Anticommutation bounds for Ising bonds with mixed axes in a field on a triangular cupola

With Pauli matrices X, Y, Z on 9 sites, H is the sum of
−2XᵢXⱼ on i–j = 7–8, 7–9, 8–9
−ZᵢZⱼ on i–j = 1–2, 1–6, 1–7, 2–3, 2–7, 3–4, 3–8, 4–5, 4–8, 5–6, 5–9, 6–9
−2Zᵢ on every site
Bound its lowest eigenvalue E₀.

Bounds, including those on the stars' eigenvalues, are rounded outwards (lower ones down, upper ones up). Percentages come from the printed bounds.

The 24 terms alone give E₀ ≥ −12×2 − 12×1 = −36. If strings P anticommute in pairs, (Σ cP)² = Σ c². Split H into such groups, and add up their minima:
  −2X₇X₈ − 2Z₇ ≥ −√8
  −2X₇X₉ − 2Z₉ ≥ −√8
  −2X₈X₉ − 2Z₈ ≥ −√8
  the 18 terms left, one by one, ≥ −24
So E₀ ≥ −3×√8 − 12×1 − 6×2 ≥ −32.486.

Halving some terms between two groups does better:
  −X₇X₈ − Z₂Z₇ ≥ −√2
  −X₇X₈ − 2Z₈ ≥ −√5
  −X₇X₉ − Z₅Z₉ ≥ −√2
  −X₇X₉ − 2Z₇ ≥ −√5
  −X₈X₉ − Z₃Z₈ ≥ −√2
  −X₈X₉ − 2Z₉ ≥ −√5
  the 15 terms left, one by one, ≥ −21
So E₀ ≥ −3×√2 − 3×√5 − 9×1 − 6×2 ≥ −31.951.

Or split H into stars, each with the field on a site and half of each of its bonds. Their lowest eigenvalues are at least −3.5 for {1…6} and −3.606 for {7,8,9}, so E₀ ≥ −31.818.

From above, take a stabilizer state with Z₁ = Z₂ = Z₃ = Z₄ = Z₅ = Z₆ = Z₇ = Z₈ = Z₉ = +1. Then Z₁Z₂ = Z₁·Z₂ = +1, Z₁Z₆ = Z₁·Z₆ = +1, Z₁Z₇ = Z₁·Z₇ = +1, Z₂Z₃ = Z₂·Z₃ = +1, Z₂Z₇ = Z₂·Z₇ = +1, Z₃Z₄ = Z₃·Z₄ = +1, Z₃Z₈ = Z₃·Z₈ = +1, Z₄Z₅ = Z₄·Z₅ = +1, Z₄Z₈ = Z₄·Z₈ = +1, Z₅Z₆ = Z₅·Z₆ = +1, Z₅Z₉ = Z₅·Z₉ = +1 and Z₆Z₉ = Z₆·Z₉ = +1. The other 3 terms average 0, as each anticommutes with one of these (X₇X₈ with Z₇, X₇X₉ with Z₇, X₈X₉ with Z₈). So E₀ ≤ −9×2 − 12×1 = −30.

Diagonalization certifies −30.92821 ≤ E₀ ≤ −30.92820. Relative to that upper bound, the groups are 3.3% off, the stars 2.9% and the stabilizer state 3.0%. A moment bound minimizes ⟨H⟩ requiring only ⟨O†O⟩ ≥ 0, for O in the span of 1 and:
  the 27 single Paulis (12 moments after symmetry): E₀ ≥ −31.182, 0.82% off
  the 24 terms, knowing only which anticommute (Lovász): E₀ ≥ −31.417, 1.6% off
  the terms, with their true products (42 moments): E₀ ≥ −30.957, 0.093% off
  + all strings on a site or bond (66 moments): E₀ ≥ −30.9283, <0.001% off
  + products of touching terms (84 moments, 0.1 s): E₀ ≥ −30.9283, <0.001% off
  + products of any two terms (224 moments, 2 s): E₀ ≥ −30.9283, <0.001% off

Uncertified means of each type of term:
term | Lovász | last relaxation | a ground state
XX | 0.447 | 0.333 | 0.333
ZZ | 0.947 | 0.955 | 0.955
Z | 0.965 | 0.970 | 0.970